Three-index inequalities that P, Q and G leave violated

Example 1: BF⁻ at 1.45 Å (doublet), in 6-31G*

BF⁻, with its nuclei 1.45 Å apart along z. We keep 11 electrons in 26 localized ROHF/6-31G* orbitals of the doublet, and freeze 4 core electrons. Filled in Hartree–Fock: 1 = s(B), 2 = σ(B–F), 3 = sp(F), 4 = px(F), 5 = py(F). Half filled: 6 = px(B). Empty: 7 = py(B), 8 = σ*(B–F). Outer (empty, and beyond the valence shells): 9–17 = s, px, py, pz, dxy, dyz, dz², dxz, dx²−y² on B; 18–26 = s, px, py, pz, dxy, dyz, dz², dxz, dx²−y² on F.

H is the Hamiltonian in these orbitals, defined by its integrals rounded to doubles, and E₀ is its lowest doublet energy, in this finite basis and not the continuum. Energies are in millihartree, measured from the Hartree–Fock energy, rounded to −123.99794 hartree. Hartree–Fock means the solution that our iterations reach, which need not be the lowest. Bounds are proved, rounding errors included, and other numbers are only computed. The bounds are rounded outwards, and the windows between them come from the printed numbers. A solve can stop short of its optimum, usually by under 0.1 millihartree, so two solves of the same program can differ slightly.

A lower bound L comes from a semidefinite program that writes H − L as a sum of squares, plus terms that vanish at this electron number and spin. The P, Q and G conditions supply the squares O†O in which O is a sum of terms a_p a_q (P), of terms a†_p a†_q (Q), or of terms a†_p a_q and a constant (G). The T2′ condition supplies (C + u)†(C + u) + (C + v)(C + v)†, whose three-body parts cancel. Here C is a sum of cubic terms a†_p a_q a_r, and u and v are sums of single annihilators. The T1 condition supplies C†C + CC† with C a sum of terms a_p a_q a_r. We take the state with S_z = S, and call cubic terms doublet or quartet as they change S_z by ½ or 3/2. The quartet part of T2′ has no u or v, so it is plain T2. The dual program minimizes the energy over one- and two-electron density matrices that give the vanishing terms a zero mean and no allowed square a negative one. No real state need have these relaxed density matrices. A square's mean is a quadratic form in its coefficients, so each condition says that this form's matrix has no negative eigenvalue. To write it, we normal-order the terms with respect to Hartree–Fock, and count distinct products of spin-orbital operators as orthonormal.

An upper bound comes from a trial state, for which we try two or more choices of orbitals and starting point, suggested by a rough solve with the whole T2′ doublet, and keep the most promising. Apart from the bound, we compute the state's second-order perturbation correction, from a random sample of its terms if there are too many to sum.

A selected-CI trial state of about 1 million determinants in localized orbitals gives E₀ ≤ −254.0, and second-order perturbation theory would lower its energy by 0.54. P, Q and G give E₀ ≥ −316.6, so the window between the bounds is 62.6 wide.

We show by hand that no state has the relaxed density matrices of P, Q and G. Any C that is cubic in creators and annihilators has {C†, C} = C†C + CC† ≥ 0, and this anticommutator is at most a two-electron operator. To find short C that violate it, we take the terms that weigh most in the lowest eigenvectors of the T1 and T2 matrices, up to 900 for each spin and symmetry, and run a beam search over sums of up to four of them. Here are a few, picked for both violation and variety, with their coefficients rounded to integers. Spin orbitals are written as an orbital's number and a spin, n is a†a, and means are in thousandths. Everything is real, so ⟨{B†, A}⟩ = ⟨{A†, B}⟩.

Inequality 1 is of type T1, on 4 = px(F), 6 = px(B) and 19 = outer px(F).
Let C = a19↑ a6↑ a4↑.
{C†, C} = 1 − n4↑ − n6↑ − n19↑ + n4↑ n6↑ + n4↑ n19↑ + n6↑ n19↑
operator | trial state | relaxed
n4↑ | 988.9 | 978.4
n6↑ | 986.4 | 510.5
n19↑ | 7.6 | 8.5
n4↑ n6↑ | 975.5 | 490.9
n4↑ n19↑ | 1.3 | 0.4
n6↑ n19↑ | 6.6 | 1.2
At the relaxed density matrices:
⟨{C†, C}⟩ = 1000 − 978.4 − 510.5 − 8.5 + 490.9 + 0.4 + 1.2 = −4.9
That is negative, where the trial state gives 0.5. Imposing T1 on this triple of orbitals, with every choice of spins, raises the lower bound by 0.06.

Inequality 2 is of type T2, on 4 = px(F), 5 = py(F), 6 = px(B), 19 = outer px(F) and 20 = outer py(F).
Let A = a†20↑ a19↑ a6↑ and B = a†5↑ a6↑ a4↑.
{A†, A} = n20↑ + n6↑ n19↑ − n6↑ n20↑ − n19↑ n20↑
{B†, B} = n5↑ − n4↑ n5↑ + n4↑ n6↑ − n5↑ n6↑
{A†, B} = −a†5↑ a†19↑ a20↑ a4↑
operator | trial state | relaxed
n20↑ | 6.4 | 8.7
n6↑ n19↑ | 6.6 | 1.2
n6↑ n20↑ | 6.2 | 4.8
n19↑ n20↑ | 0.6 | 0.8
a†5↑ a†19↑ a20↑ a4↑ | −5.1 | −6.6
n5↑ | 982.8 | 980.0
n4↑ n5↑ | 973.0 | 961.8
n4↑ n6↑ | 975.5 | 490.9
n5↑ n6↑ | 969.8 | 503.8
At the relaxed density matrices:
⟨{A†, A}⟩ = 8.7 + 1.2 − 4.8 − 0.8 = 4.3
⟨{B†, B}⟩ = 980.0 − 961.8 + 490.9 − 503.8 = 5.3
⟨{A†, B}⟩ = 6.6
Take C = A − B. Then ⟨{C†, C}⟩ = 4.3 + 5.3 − 2·6.6 = −3.6.
That is negative, where the trial state gives 11.5. Imposing T2′ on these triples of orbitals, with every choice of spins and any u and v, raises the lower bound by 0.02.

Inequality 3 is of type T1, on 5 = py(F), 7 = py(B), 14 = outer dyz(B) and 20 = outer py(F).
Let A = a20↑ a7↑ a5↑ and B = a14↑ a7↑ a5↑.
{A†, A} = 1 − n5↑ − n7↑ − n20↑ + n5↑ n7↑ + n5↑ n20↑ + n7↑ n20↑
{B†, B} = 1 − n5↑ − n7↑ − n14↑ + n5↑ n7↑ + n5↑ n14↑ + n7↑ n14↑
{A†, B} = −a†20↑ a14↑ + n5↑ a†20↑ a14↑ + n7↑ a†20↑ a14↑
operator | trial state | relaxed
n5↑ | 982.8 | 980.0
n7↑ | 32.1 | 499.6
n20↑ | 6.4 | 8.7
n5↑ n7↑ | 25.4 | 481.7
n5↑ n20↑ | 0.6 | 0.8
n7↑ n20↑ | 0.2 | 1.3
a†20↑ a14↑ | 1.4 | 2.1
n5↑ a†20↑ a14↑ | 0.4 | 0.3
n7↑ a†20↑ a14↑ | 0.1 | 0.3
n14↑ | 1.3 | 2.3
n5↑ n14↑ | 1.0 | 0.7
n7↑ n14↑ | 0.1 | 0.4
At the relaxed density matrices:
⟨{A†, A}⟩ = 1000 − 980.0 − 499.6 − 8.7 + 481.7 + 0.8 + 1.3 = −4.5
⟨{B†, B}⟩ = 1000 − 980.0 − 499.6 − 2.3 + 481.7 + 0.7 + 0.4 = 0.9
⟨{A†, B}⟩ = −2.1 + 0.3 + 0.3 = −1.5
Take C = 2A + B. Then ⟨{C†, C}⟩ = −4·4.5 + 0.9 − 4·1.5 = −23.1.
That is negative, where the trial state gives 26.3. Imposing T1 on these triples of orbitals, with every choice of spins, raises the lower bound by 0.07.

Inequality 4 is of type T2, on 5 = py(F), 6 = px(B), 7 = py(B) and 20 = outer py(F).
Let A = a†6↑ a7↓ a5↓ and B = a†6↑ a20↓ a5↓.
{A†, A} = n6↑ − n5↓ n6↑ − n6↑ n7↓ + n5↓ n7↓
{B†, B} = n6↑ − n5↓ n6↑ − n6↑ n20↓ + n5↓ n20↓
{A†, B} = −n6↑ a†7↓ a20↓ + n5↓ a†7↓ a20↓
operator | trial state | relaxed
n6↑ | 986.43 | 510.47
n5↓ n6↑ | 970.92 | 503.80
n6↑ n7↓ | 29.75 | 23.09
n5↓ n7↓ | 25.76 | 17.16
n6↑ a†7↓ a20↓ | 2.56 | 2.30
n5↓ a†7↓ a20↓ | −1.58 | −0.70
n6↑ n20↓ | 6.21 | 4.17
n5↓ n20↓ | 0.60 | 0.29
At the relaxed density matrices:
⟨{A†, A}⟩ = 510.47 − 503.80 − 23.09 + 17.16 = 0.74
⟨{B†, B}⟩ = 510.47 − 503.80 − 4.17 + 0.29 = 2.79
⟨{A†, B}⟩ = −2.30 − 0.70 = −3.00
Take C = A + B. Then ⟨{C†, C}⟩ = 0.74 + 2.79 − 2·3.00 = −2.47.
That is negative, where the trial state gives 13.14. Imposing T2′ on these triples of orbitals, with every choice of spins and any u and v, raises the lower bound by less than 0.01.

Inequality 5 is of type T1, on 5 = py(F), 7 = py(B) and 20 = outer py(F).
Let A = a7↑ a5↑ a20↓ and B = a20↑ a7↑ a5↓.
{A†, A} = 1 − n5↑ − n7↑ − n20↓ + n5↑ n7↑ + n5↑ n20↓ + n7↑ n20↓
{B†, B} = 1 − n7↑ − n20↑ − n5↓ + n7↑ n20↑ + n5↓ n7↑ + n5↓ n20↑
{A†, B} = −a†5↑ a†20↓ a5↓ a20↑
operator | trial state | relaxed
n5↑ | 982.79 | 980.03
n7↑ | 32.14 | 499.62
n20↓ | 6.38 | 7.38
n5↑ n7↑ | 25.45 | 481.66
n5↑ n20↓ | 3.95 | 3.51
n7↑ n20↓ | 0.85 | 3.01
a†5↑ a†20↓ a5↓ a20↑ | 3.35 | 3.23
n20↑ | 6.38 | 8.72
n5↓ | 983.72 | 978.57
n7↑ n20↑ | 0.18 | 1.28
n5↓ n7↑ | 29.84 | 485.91
n5↓ n20↑ | 3.96 | 4.32
At the relaxed density matrices:
⟨{A†, A}⟩ = 1000 − 980.03 − 499.62 − 7.38 + 481.66 + 3.51 + 3.01 = 1.15
⟨{B†, B}⟩ = 1000 − 499.62 − 8.72 − 978.57 + 1.28 + 485.91 + 4.32 = 4.60
⟨{A†, B}⟩ = −3.23
Take C = 2A + B. Then ⟨{C†, C}⟩ = 4·1.15 + 4.60 − 4·3.23 = −3.72.
That is negative, where the trial state gives 34.10. Imposing T1 on these triples of orbitals, with every choice of spins, raises the lower bound by 0.06.

Inequality 6 is of type T2, on 1 = s(B), 4 = px(F), 6 = px(B) and 19 = outer px(F).
Let A = a†1↑ a6↓ a4↓, B = a†1↑ a19↓ a4↓ and D = a†6↑ a4↓ a1↓.
{A†, A} = n1↑ − n1↑ n4↓ − n1↑ n6↓ + n4↓ n6↓
{B†, B} = n1↑ − n1↑ n4↓ − n1↑ n19↓ + n4↓ n19↓
{D†, D} = n6↑ − n1↓ n6↑ − n4↓ n6↑ + n1↓ n4↓
{A†, B} = −n1↑ a†6↓ a19↓ + n4↓ a†6↓ a19↓
{A†, D} = a†6↑ a†6↓ a1↓ a1↑
{B†, D} = a†6↑ a†19↓ a1↓ a1↑
operator | trial state | relaxed
n1↑ | 962.31 | 950.46
n1↑ n4↓ | 947.34 | 938.78
n1↑ n6↓ | 8.38 | 11.44
n4↓ n6↓ | 4.54 | 16.95
n1↑ a†6↓ a19↓ | 4.13 | 4.10
n4↓ a†6↓ a19↓ | 0.21 | −0.02
a†6↑ a†6↓ a1↓ a1↑ | 0.07 | −89.90
n1↑ n19↓ | 6.30 | 5.30
n4↓ n19↓ | 0.49 | 0.26
a†6↑ a†19↓ a1↓ a1↑ | 0.06 | −1.26
n6↑ | 986.43 | 510.47
n1↓ n6↑ | 951.00 | 461.94
n4↓ n6↑ | 971.52 | 496.40
n1↓ n4↓ | 941.18 | 922.32
At the relaxed density matrices:
⟨{A†, A}⟩ = 950.46 − 938.78 − 11.44 + 16.95 = 17.19
⟨{B†, B}⟩ = 950.46 − 938.78 − 5.30 + 0.26 = 6.64
⟨{D†, D}⟩ = 510.47 − 461.94 − 496.40 + 922.32 = 474.45
⟨{A†, B}⟩ = −4.10 − 0.02 = −4.12
⟨{A†, D}⟩ = −89.90
⟨{B†, D}⟩ = −1.26
Take C = 5A + 3B + D. Then ⟨{C†, C}⟩ = 25·17.19 + 9·6.64 + 474.45 − 30·4.12 − 10·89.90 − 6·1.26 = −66.20.
That is negative, where the trial state gives 249.24. Imposing T2′ on these triples of orbitals, with every choice of spins and any u and v, raises the lower bound by less than 0.01.

Inequality 7 is of type T2, on 4 = px(F), 5 = py(F), 6 = px(B), 7 = py(B), 19 = outer px(F), 20 = outer py(F), 23 = outer dyz(F) and 25 = outer dxz(F).
Let A = a†4↑ a7↑ a5↑, B = a†19↑ a20↑ a7↑, D = a†25↑ a23↑ a7↑ and F = a†6↑ a7↑ a5↑.
{A†, A} = n4↑ − n4↑ n5↑ − n4↑ n7↑ + n5↑ n7↑
{B†, B} = n19↑ − n7↑ n19↑ + n7↑ n20↑ − n19↑ n20↑
{D†, D} = n25↑ + n7↑ n23↑ − n7↑ n25↑ − n23↑ n25↑
{F†, F} = n6↑ − n5↑ n6↑ + n5↑ n7↑ − n6↑ n7↑
{A†, B} = −a†5↑ a†19↑ a20↑ a4↑
{A†, D} = −a†5↑ a†25↑ a23↑ a4↑
{A†, F} = a†6↑ a4↑ − n5↑ a†6↑ a4↑ − n7↑ a†6↑ a4↑
{B†, D} = a†20↑ a†25↑ a23↑ a19↑
{B†, F} = −a†6↑ a†20↑ a19↑ a5↑
{D†, F} = −a†6↑ a†23↑ a25↑ a5↑
operator | trial state | relaxed
n4↑ | 988.86 | 978.35
n4↑ n5↑ | 972.95 | 961.78
n4↑ n7↑ | 31.51 | 491.21
n5↑ n7↑ | 25.45 | 481.66
a†5↑ a†19↑ a20↑ a4↑ | −5.15 | −6.65
a†5↑ a†25↑ a23↑ a4↑ | −0.90 | −1.31
a†6↑ a4↑ | 0.96 | 47.60
n5↑ a†6↑ a4↑ | 0.62 | 48.45
n7↑ a†6↑ a4↑ | 0.03 | 43.50
n19↑ | 7.57 | 8.50
n7↑ n19↑ | 0.47 | 4.76
n7↑ n20↑ | 0.18 | 1.28
n19↑ n20↑ | 0.55 | 0.85
a†20↑ a†25↑ a23↑ a19↑ | −0.01 | 0.06
a†6↑ a†20↑ a19↑ a5↑ | 1.72 | 0.59
n25↑ | 2.24 | 3.16
n7↑ n23↑ | 0.09 | 0.69
n7↑ n25↑ | 0.09 | 1.26
n23↑ n25↑ | 0.09 | 0.61
a†6↑ a†23↑ a25↑ a5↑ | 0.17 | 0.04
n6↑ | 986.43 | 510.47
n5↑ n6↑ | 969.80 | 503.81
n6↑ n7↑ | 30.92 | 38.62
At the relaxed density matrices:
⟨{A†, A}⟩ = 978.35 − 961.78 − 491.21 + 481.66 = 7.02
⟨{B†, B}⟩ = 8.50 − 4.76 + 1.28 − 0.85 = 4.17
⟨{D†, D}⟩ = 3.16 + 0.69 − 1.26 − 0.61 = 1.98
⟨{F†, F}⟩ = 510.47 − 503.81 + 481.66 − 38.62 = 449.70
⟨{A†, B}⟩ = 6.65
⟨{A†, D}⟩ = 1.31
⟨{A†, F}⟩ = 47.60 − 48.45 − 43.50 = −44.35
⟨{B†, D}⟩ = 0.06
⟨{B†, F}⟩ = −0.59
⟨{D†, F}⟩ = −0.04
Take C = 8A − 7B − 2D + F. Then ⟨{C†, C}⟩ = 64·7.02 + 49·4.17 + 4·1.98 + 449.70 − 112·6.65 − 32·1.31 − 16·44.35 + 28·0.06 + 14·0.59 + 4·0.04 = −374.99.
That is negative, where the trial state gives 403.77. Imposing T2′ on these triples of orbitals, with every choice of spins and any u and v, raises the lower bound by 0.06.

Now we try longer operators. For each condition below we find the lowest eigenvector of its whole matrix at the relaxed density matrices of P, Q and G. We rank its cubic terms by their squared coefficient times their diagonal element's height above that eigenvalue. We take the highest, with every choice of spins on the same orbitals, and impose the condition on those alone, with any u and v for T2′. The eigenvalues are those of that smaller matrix, in thousandths. A negative eigenvalue is a violation, and any above −0.05 is shown as 0.

T1 quartet:
cubic terms | lowest eigenvalue | fifth | E₀ ≥ | gain
20 | −5.8 | 0 | −316.4 | 0.2
60 | −6.0 | 0 | −316.4 | 0.2
200 | −6.2 | −0.5 | −316.4 | 0.2
600 | −6.2 | −0.8 | −316.3 | 0.3
5200 (all) | −6.2 | −3.4 | −315.8 | 0.8

T2′ doublet:
cubic terms | lowest eigenvalue | fifth | E₀ ≥ | gain
44 | −6.8 | 0 | −316.5 | 0.1
132 | −10.9 | 0 | −316.2 | 0.4
384 | −20.8 | −4.5 | −313.8 | 2.8
1076 | −24.6 | −10.5 | −309.2 | 7.4
3418 | −27.1 | −12.9 | −295.0 | 21.6
8686 | −27.7 | −15.8 | −274.5 | 42.1
52052 (all) | −27.7 | −21.0 | −256.9 | 59.7

Example 2: BF⁻ at 3.80 Å (doublet), in 6-31G

The definitions and methods carry over from above, with every symbol now referring to this example.

BF⁻, with its nuclei 3.80 Å apart along z. We keep 11 electrons in 16 localized ROHF/6-31G orbitals of the doublet, and freeze 4 core electrons. Filled in Hartree–Fock: 1 = s(B), 2 = s(F), 3 = py(F), 4 = px(F), 5 = pz(F). Half filled: 6 = px(B). Empty: 7 = py(B), 8 = pz(B). Outer (empty, and beyond the valence shells): 9–12 = s, px, py, pz on B; 13–16 = s, px, py, pz on F.

Energies are in millihartree, measured from the Hartree–Fock energy, rounded to −123.87743 hartree.

A selected-CI trial state of about 100,000 determinants in localized orbitals gives E₀ ≤ −166.5, and second-order perturbation theory would lower its energy by less than 0.01. P, Q and G give E₀ ≥ −214.0, so the window between the bounds is 47.5 wide.

Inequality 1 is of type T1, on 6 = px(B), 7 = py(B) and 8 = pz(B).
Let C = a8↑ a7↑ a6↑.
{C†, C} = 1 − n6↑ − n7↑ − n8↑ + n6↑ n7↑ + n6↑ n8↑ + n7↑ n8↑
operator | trial state | relaxed
n6↑ | 995.0 | 570.2
n7↑ | 26.7 | 570.3
n8↑ | 27.3 | 103.9
n6↑ n7↑ | 26.6 | 144.7
n6↑ n8↑ | 26.7 | 35.3
n7↑ n8↑ | 0.1 | 35.2
At the relaxed density matrices:
⟨{C†, C}⟩ = 1000 − 570.2 − 570.3 − 103.9 + 144.7 + 35.3 + 35.2 = −29.2
That is negative, where the trial state gives 4.4. Imposing T1 on this triple of orbitals, with every choice of spins, raises the lower bound by 0.56.

Inequality 2 is of type T2, on 5 = pz(F), 6 = px(B) and 7 = py(B).
Let C = a†5↓ a7↑ a6↑.
{C†, C} = n5↓ + n6↑ n7↑ − n5↓ n6↑ − n5↓ n7↑
operator | trial state | relaxed
n5↓ | 989.9 | 950.0
n6↑ n7↑ | 26.6 | 144.7
n5↓ n6↑ | 985.3 | 552.5
n5↓ n7↑ | 26.4 | 552.8
At the relaxed density matrices:
⟨{C†, C}⟩ = 950.0 + 144.7 − 552.5 − 552.8 = −10.6
That is negative, where the trial state gives 4.8. Imposing T2′ on this triple of orbitals, with every choice of spins and any u and v, raises the lower bound by less than 0.01.

Inequality 3 is of type T1, on 1 = s(B), 6 = px(B) and 7 = py(B).
Let A = a7↑ a6↑ a6↓ and B = a7↑ a1↑ a1↓.
{A†, A} = 1 − n6↑ − n7↑ − n6↓ + n6↑ n7↑ + n6↑ n6↓ + n6↓ n7↑
{B†, B} = 1 − n1↑ − n7↑ − n1↓ + n1↑ n7↑ + n1↑ n1↓ + n1↓ n7↑
{A†, B} = a†6↑ a†6↓ a1↓ a1↑
operator | trial state | relaxed
n6↑ | 995.04 | 570.23
n7↑ | 26.69 | 570.27
n6↓ | 1.29 | 58.03
n6↑ n7↑ | 26.57 | 144.67
n6↑ n6↓ | 0.60 | 10.04
n6↓ n7↑ | 0.01 | 35.13
a†6↑ a†6↓ a1↓ a1↑ | −0.14 | −77.11
n1↑ | 945.67 | 934.27
n1↓ | 943.68 | 931.74
n1↑ n7↑ | 0.06 | 537.08
n1↑ n1↓ | 942.24 | 927.69
n1↓ n7↑ | 0.06 | 525.68
At the relaxed density matrices:
⟨{A†, A}⟩ = 1000 − 570.23 − 570.27 − 58.03 + 144.67 + 10.04 + 35.13 = −8.69
⟨{B†, B}⟩ = 1000 − 934.27 − 570.27 − 931.74 + 537.08 + 927.69 + 525.68 = 554.17
⟨{A†, B}⟩ = −77.11
Take C = 5A + B. Then ⟨{C†, C}⟩ = −25·8.69 + 554.17 − 10·77.11 = −434.18.
That is negative, where the trial state gives 128.92. Imposing T1 on these triples of orbitals, with every choice of spins, raises the lower bound by 0.01.

Inequality 4 is of type T2, on 3 = py(F), 6 = px(B) and 15 = outer py(F).
Let A = a†6↓ a3↓ a15↑ and B = a†6↑ a15↑ a3↑.
{A†, A} = n6↓ + n3↓ n15↑ − n6↓ n15↑ − n3↓ n6↓
{B†, B} = n6↑ − n3↑ n6↑ + n3↑ n15↑ − n6↑ n15↑
{A†, B} = −a†6↑ a†3↓ a6↓ a3↑
operator | trial state | relaxed
n6↓ | 1.3 | 58.0
n3↓ n15↑ | 5.1 | 2.6
n6↓ n15↑ | 0.0 | 11.1
n3↓ n6↓ | 1.3 | 44.9
a†6↑ a†3↓ a6↓ a3↑ | 0.0 | 25.3
n6↑ | 995.0 | 570.2
n3↑ n6↑ | 986.8 | 519.5
n3↑ n15↑ | 0.5 | 0.5
n6↑ n15↑ | 8.0 | 9.4
At the relaxed density matrices:
⟨{A†, A}⟩ = 58.0 + 2.6 − 11.1 − 44.9 = 4.6
⟨{B†, B}⟩ = 570.2 − 519.5 + 0.5 − 9.4 = 41.8
⟨{A†, B}⟩ = −25.3
Take C = 2A + B. Then ⟨{C†, C}⟩ = 4·4.6 + 41.8 − 4·25.3 = −41.0.
That is negative, where the trial state gives 21.1. Imposing T2′ on these triples of orbitals, with every choice of spins and any u and v, raises the lower bound by less than 0.01.

Inequality 5 is of type T1, on 6 = px(B), 7 = py(B) and 11 = outer py(B).
Let A = a7↑ a6↑ a7↓ and B = a11↑ a6↑ a7↓.
{A†, A} = 1 − n6↑ − n7↑ − n7↓ + n6↑ n7↑ + n6↑ n7↓ + n7↑ n7↓
{B†, B} = 1 − n6↑ − n11↑ − n7↓ + n6↑ n11↑ + n6↑ n7↓ + n7↓ n11↑
{A†, B} = −a†7↑ a11↑ + n6↑ a†7↑ a11↑ + n7↓ a†7↑ a11↑
operator | trial state | relaxed
n6↑ | 995.04 | 570.23
n7↑ | 26.69 | 570.27
n7↓ | 26.66 | 57.86
n6↑ n7↑ | 26.57 | 144.67
n6↑ n7↓ | 26.58 | 35.27
n7↑ n7↓ | 26.36 | 10.17
a†7↑ a11↑ | −2.41 | 45.27
n6↑ a†7↑ a11↑ | −2.38 | 13.28
n7↓ a†7↑ a11↑ | −2.36 | −1.55
n11↑ | 0.30 | 7.97
n6↑ n11↑ | 0.23 | 3.12
n7↓ n11↑ | 0.27 | 0.87
At the relaxed density matrices:
⟨{A†, A}⟩ = 1000 − 570.23 − 570.27 − 57.86 + 144.67 + 35.27 + 10.17 = −8.25
⟨{B†, B}⟩ = 1000 − 570.23 − 7.97 − 57.86 + 3.12 + 35.27 + 0.87 = 403.20
⟨{A†, B}⟩ = −45.27 + 13.28 − 1.55 = −33.54
Take C = 8A + B. Then ⟨{C†, C}⟩ = −64·8.25 + 403.20 − 16·33.54 = −661.44.
That is negative, where the trial state gives 1959.48. Imposing T1 on these triples of orbitals, with every choice of spins, raises the lower bound by less than 0.01.

Inequality 6 is of type T2, on 1 = s(B), 6 = px(B) and 7 = py(B).
Let A = a†1↑ a7↑ a6↑, B = a†7↓ a1↓ a6↑ and D = a†6↓ a1↓ a7↑.
{A†, A} = n1↑ − n1↑ n6↑ − n1↑ n7↑ + n6↑ n7↑
{B†, B} = n7↓ + n1↓ n6↑ − n6↑ n7↓ − n1↓ n7↓
{D†, D} = n6↓ + n1↓ n7↑ − n6↓ n7↑ − n1↓ n6↓
{A†, B} = a†7↑ a†7↓ a1↓ a1↑
{A†, D} = −a†6↑ a†6↓ a1↓ a1↑
{B†, D} = −a†6↑ a†6↓ a7↓ a7↑
operator | trial state | relaxed
n1↑ | 945.67 | 934.27
n1↑ n6↑ | 941.92 | 536.74
n1↑ n7↑ | 0.06 | 537.08
n6↑ n7↑ | 26.57 | 144.67
a†7↑ a†7↓ a1↓ a1↑ | −157.56 | −77.75
a†6↑ a†6↓ a1↓ a1↑ | −0.14 | −77.11
n7↓ | 26.66 | 57.86
n1↓ n6↑ | 942.33 | 525.24
n6↑ n7↓ | 26.58 | 35.27
n1↓ n7↓ | 0.03 | 36.89
a†6↑ a†6↓ a7↓ a7↑ | 0.07 | 3.87
n6↓ | 1.29 | 58.03
n1↓ n7↑ | 0.06 | 525.68
n6↓ n7↑ | 0.01 | 35.13
n1↓ n6↓ | 0.26 | 37.07
At the relaxed density matrices:
⟨{A†, A}⟩ = 934.27 − 536.74 − 537.08 + 144.67 = 5.12
⟨{B†, B}⟩ = 57.86 + 525.24 − 35.27 − 36.89 = 510.94
⟨{D†, D}⟩ = 58.03 + 525.68 − 35.13 − 37.07 = 511.51
⟨{A†, B}⟩ = −77.75
⟨{A†, D}⟩ = 77.11
⟨{B†, D}⟩ = −3.87
Take C = 6A + B − D. Then ⟨{C†, C}⟩ = 36·5.12 + 510.94 + 511.51 − 12·77.75 − 12·77.11 + 2·3.87 = −643.81.
That is negative, where the trial state gives 140.56. Imposing T2′ on these triples of orbitals, with every choice of spins and any u and v, raises the lower bound by 0.06.

Inequality 7 is of type T2, on 2 = s(F), 3 = py(F), 4 = px(F), 7 = py(B), 11 = outer py(B), 13 = outer s(F), 14 = outer px(F) and 15 = outer py(F).
Let A = a†7↓ a14↑ a4↑, B = a†7↓ a13↑ a2↑, D = a†7↓ a15↑ a3↑ and F = a†11↓ a14↑ a4↑.
{A†, A} = n7↓ + n4↑ n14↑ − n4↑ n7↓ − n7↓ n14↑
{B†, B} = n7↓ + n2↑ n13↑ − n2↑ n7↓ − n7↓ n13↑
{D†, D} = n7↓ + n3↑ n15↑ − n3↑ n7↓ − n7↓ n15↑
{F†, F} = n11↓ + n4↑ n14↑ − n4↑ n11↓ − n11↓ n14↑
{A†, B} = a†4↑ a†14↑ a13↑ a2↑
{A†, D} = a†4↑ a†14↑ a15↑ a3↑
{A†, F} = a†11↓ a7↓ − n4↑ a†11↓ a7↓ − n14↑ a†11↓ a7↓
{B†, D} = a†2↑ a†13↑ a15↑ a3↑
{B†, F} = 0
{D†, F} = 0
operator | trial state | relaxed
n7↓ | 26.66 | 57.86
n4↑ n14↑ | 0.55 | 0.47
n4↑ n7↓ | 26.44 | 57.83
n7↓ n14↑ | 0.22 | 10.96
a†4↑ a†14↑ a13↑ a2↑ | −0.37 | −1.03
a†4↑ a†14↑ a15↑ a3↑ | −0.10 | 0.47
a†11↓ a7↓ | −2.24 | 1.31
n4↑ a†11↓ a7↓ | −2.22 | 1.31
n14↑ a†11↓ a7↓ | −0.02 | 0.76
n2↑ n13↑ | 1.36 | 2.25
n2↑ n7↓ | 26.53 | 54.93
n7↓ n13↑ | 0.13 | 3.32
a†2↑ a†13↑ a15↑ a3↑ | −0.37 | −1.03
n3↑ n15↑ | 0.55 | 0.47
n3↑ n7↓ | 26.44 | 57.78
n7↓ n15↑ | 0.22 | 5.64
n11↓ | 0.29 | 1.47
n4↑ n11↓ | 0.28 | 1.42
n11↓ n14↑ | 0.00 | 0.07
At the relaxed density matrices:
⟨{A†, A}⟩ = 57.86 + 0.47 − 57.83 − 10.96 = −10.46
⟨{B†, B}⟩ = 57.86 + 2.25 − 54.93 − 3.32 = 1.86
⟨{D†, D}⟩ = 57.86 + 0.47 − 57.78 − 5.64 = −5.09
⟨{F†, F}⟩ = 1.47 + 0.47 − 1.42 − 0.07 = 0.45
⟨{A†, B}⟩ = −1.03
⟨{A†, D}⟩ = 0.47
⟨{A†, F}⟩ = 1.31 − 1.31 − 0.76 = −0.76
⟨{B†, D}⟩ = −1.03
Take C = 8A + B − D + F. Then ⟨{C†, C}⟩ = −64·10.46 + 1.86 − 5.09 + 0.45 − 16·1.03 − 16·0.47 − 16·0.76 + 2·1.03 = −706.32.
That is negative, where the trial state gives 34.09. Imposing T2′ on these triples of orbitals, with every choice of spins and any u and v, raises the lower bound by 0.07.

Now we try longer operators.

T2 quartet:
cubic terms | lowest eigenvalue | fifth | E₀ ≥ | gain
20 | −17.2 | 0 | −214.0 | 0.0
60 | −18.9 | 0 | −214.0 | 0.0
200 | −19.2 | −1.9 | −214.0 | 0.0
3840 (all) | −19.2 | −10.7 | −203.6 | 10.4

T2′ doublet:
cubic terms | lowest eigenvalue | fifth | E₀ ≥ | gain
44 | −27.7 | 0 | −212.7 | 1.3
120 | −40.1 | −5.1 | −210.3 | 3.7
370 | −45.8 | −13.0 | −207.2 | 6.8
1018 | −47.5 | −16.3 | −205.2 | 8.8
12032 (all) | −47.9 | −23.4 | −178.3 | 35.7